Lowest level of a quantum-well structure with 500 meV barriers

In this cross-section the outer rectangles reach to infinity. The inner columns are 6, 8 and 4 nm wide, and the inner rows, from the top, 8 and 6 nm high.

  1   [2]   3   [4]   5
  6   [7]  [8]  [9] [10]
[11] [12] [13] [14]  15
 16   17   18   19   20

Brackets mark the well material, with V = 0 and effective mass m = 0.04. Elsewhere V = 500 meV and m = 0.08. Bound the lowest level E of −∇·c∇ + V in the plane, where c = (38.1/m) meV·nm², and its binding energy below the continuum of the quantum wells. Then bound the probabilities of some well-occupied rectangles.

Bounds, including those on the binding energy and probabilities, are rounded outwards (lower ones down, upper ones up). Gaps, binding energies and the probabilities' ranges come from the printed bounds.

In meV and nm, c = 952.5 in the well and 476.3 outside. Motion along any one column or row costs at least that line's one-dimensional lowest level ε.

line | well widths | ε ≥
column 1, 6, 11, 16 | 6 nm | 97.8
column 2, 7, 12, 17 | unbounded | 0
column 3, 8, 13, 18 | 14 nm | 29.4
column 4, 9, 14, 19 | unbounded | 0
column 5, 10, 15, 20 | 8 nm | 67.1
row 1, 2, 3, 4, 5 | 6 nm and 4 nm | 97.8
row 6, 7, 8, 9, 10 | unbounded | 0
row 11, 12, 13, 14, 15 | unbounded | 0
row 16, 17, 18, 19, 20 | no well | 500

The outermost lines put the continuum's edge between 67.194 and 67.195. With ε as the potential along the other axis, and the smaller c throughout, the adiabatic bound is E ≥ 24.3 by columns and 15.7 by rows. Hard walls around an 18×14 nm rectangle give E ≤ 952.5×65π²/7938 ≤ 77.0, too high to show binding.

Hersch's method gives each shared border its own number p, and adds p∫ψ² over that border to the energy on one side and −p∫ψ² on the other, which changes nothing in total. Each rectangle then separates into intervals with these Robin coefficients at their ends (c∂ψ/∂n + pψ = 0), and E is at least the lowest rectangle's level. The table gives each interval's two coefficients and its ground state, with rounded constants and coordinates measured within the rectangle, and adds up the exact levels, each rounded down.

rectangle | x ends: ground state | y ends: ground state | level ≥
1 | (open, −465): exp(0.976x) | (−5, open): exp(−0.0105y) | 500 − 454.1 − 0.1 = 45.8
2 | (465, 215): sin(0.285x + 0.53) | (−185, open): exp(−0.194y) | 77.4 − 36.0 = 41.4
3 | (−215, −215): cosh(0.473x − 1.9) | (−410, open): exp(−0.861y) | 500 − 106.4 − 353.0 = 40.6
4 | (215, 250): cos(0.323x − 0.61) | (−235, open): exp(−0.247y) | 99.4 − 58.0 = 41.4
5 | (−250, open): exp(−0.525x) | (−395, open): exp(−0.829y) | 500 − 131.3 − 327.7 = 41.0
6 | (open, −420): exp(0.882x) | (−195, 5): cosh(0.411(8−y) + 0.026) | 500 − 370.4 − 80.3 = 49.3
7 | (420, −40): sin(0.161x + 0.35) | (10, 185): cos(0.132y − 0.080) | 24.6 + 16.5 = 41.1
8 | (40, 45): cos(0.103x − 0.39) | (45, 410): sin(0.179(8−y) + 0.39) | 10.0 + 30.6 = 40.6
9 | (−45, 125): cos(0.115x + 0.39) | (75, 235): cos(0.173y − 0.43) | 12.6 + 28.5 = 41.1
10 | (−125, open): exp(−0.131x) | (325, 395): sin(0.247(8−y) + 0.54) | −16.5 + 58.1 = 41.6
11 | (open, −175): exp(0.184x) | (460, 195): sin(0.280y + 0.52) | −32.2 + 74.4 = 42.2
12 | (175, −60): sin(0.0828x + 0.42) | (465, −10): sin(0.191y + 0.37) | 6.5 + 34.6 = 41.1
13 | (60, 80): cos(0.129x − 0.45) | (470, −45): sin(0.162y + 0.32) | 15.8 + 24.8 = 40.6
14 | (−80, 335): sin(0.165(4−x) + 0.44) | (480, −75): sin(0.129y + 0.25) | 26.0 + 15.7 = 41.7
15 | (−335, open): exp(−0.703x) | (65, −325): cosh(0.683y + 0.20) | 500 − 235.7 − 222.0 = 42.3
16 | (open, −70): exp(0.147x) | (open, −460): exp(0.966y) | 500 − 10.3 − 444.4 = 45.3
17 | (70, −25): sin(0.0821x + 0.51) | (open, −465): exp(0.976y) | 500 + 3.2 − 454.1 = 49.1
18 | (25, 40): cos(0.124x − 0.40) | (open, −470): exp(0.987y) | 500 + 7.3 − 463.9 = 43.4
19 | (−40, 460): sin(0.248(4−x) + 0.25) | (open, −480): exp(1.01y) | 500 + 29.3 − 483.8 = 45.5
20 | (−460, open): exp(−0.966x) | (open, −65): exp(0.136y) | 500 − 444.4 − 8.9 = 46.7

Hence E ≥ 40.6, set by rectangles 3, 8 and 13. Subdividing tightens this. Each row below uses the optimal p on its grid for the lower bound, and Rayleigh–Ritz with piecewise biquadratic functions for the upper one. Those end in exponential tails.

parts per inner side | per open side | numbers p | lower | upper | gap/binding | time
1 | 1 | 31 | 41.05 | 48.19 | 29% | 10 ms
2 | 2 | 142 | 42.09 | 42.99 | 3.7% | 40 ms
4 | 4 | 604 | 42.46 | 42.68 | 0.90% | 90 ms
8 | 8 | 2488 | 42.591 | 42.646 | 0.22% | 0.5 s
16 | 17 | 10676 | 42.628 | 42.643 | 0.061% | 4.4 s

It binds by 24.551 to 24.567 meV (the table divides by the first), where the adiabatic bound allows 42.9 and the certificate 26.6.

Add a potential ±v where the ground state has probability P. As a trial state it gives E(±v) ≤ E ± vP, so with E ≤ 42.643, Hersch's lower bounds on E(+v) and E(−v) confine P.

place | v | E(+v) ≥ | E(−v) ≥ | proved range of P | best trial state
8 | 5 | 44.282 | 40.829 | 32.7% to 36.3% | 34.5%
13 | 5 | 43.534 | 41.596 | 17.8% to 21.0% | 19.4%
7 | 5 | 43.223 | 41.905 | 11.6% to 14.8% | 13.2%
9 | 5 | 43.106 | 42.039 | 9.2% to 12.1% | 10.7%
the barrier | 5 | 42.685 | 42.496 | 0.8% to 3.0% | 1.9%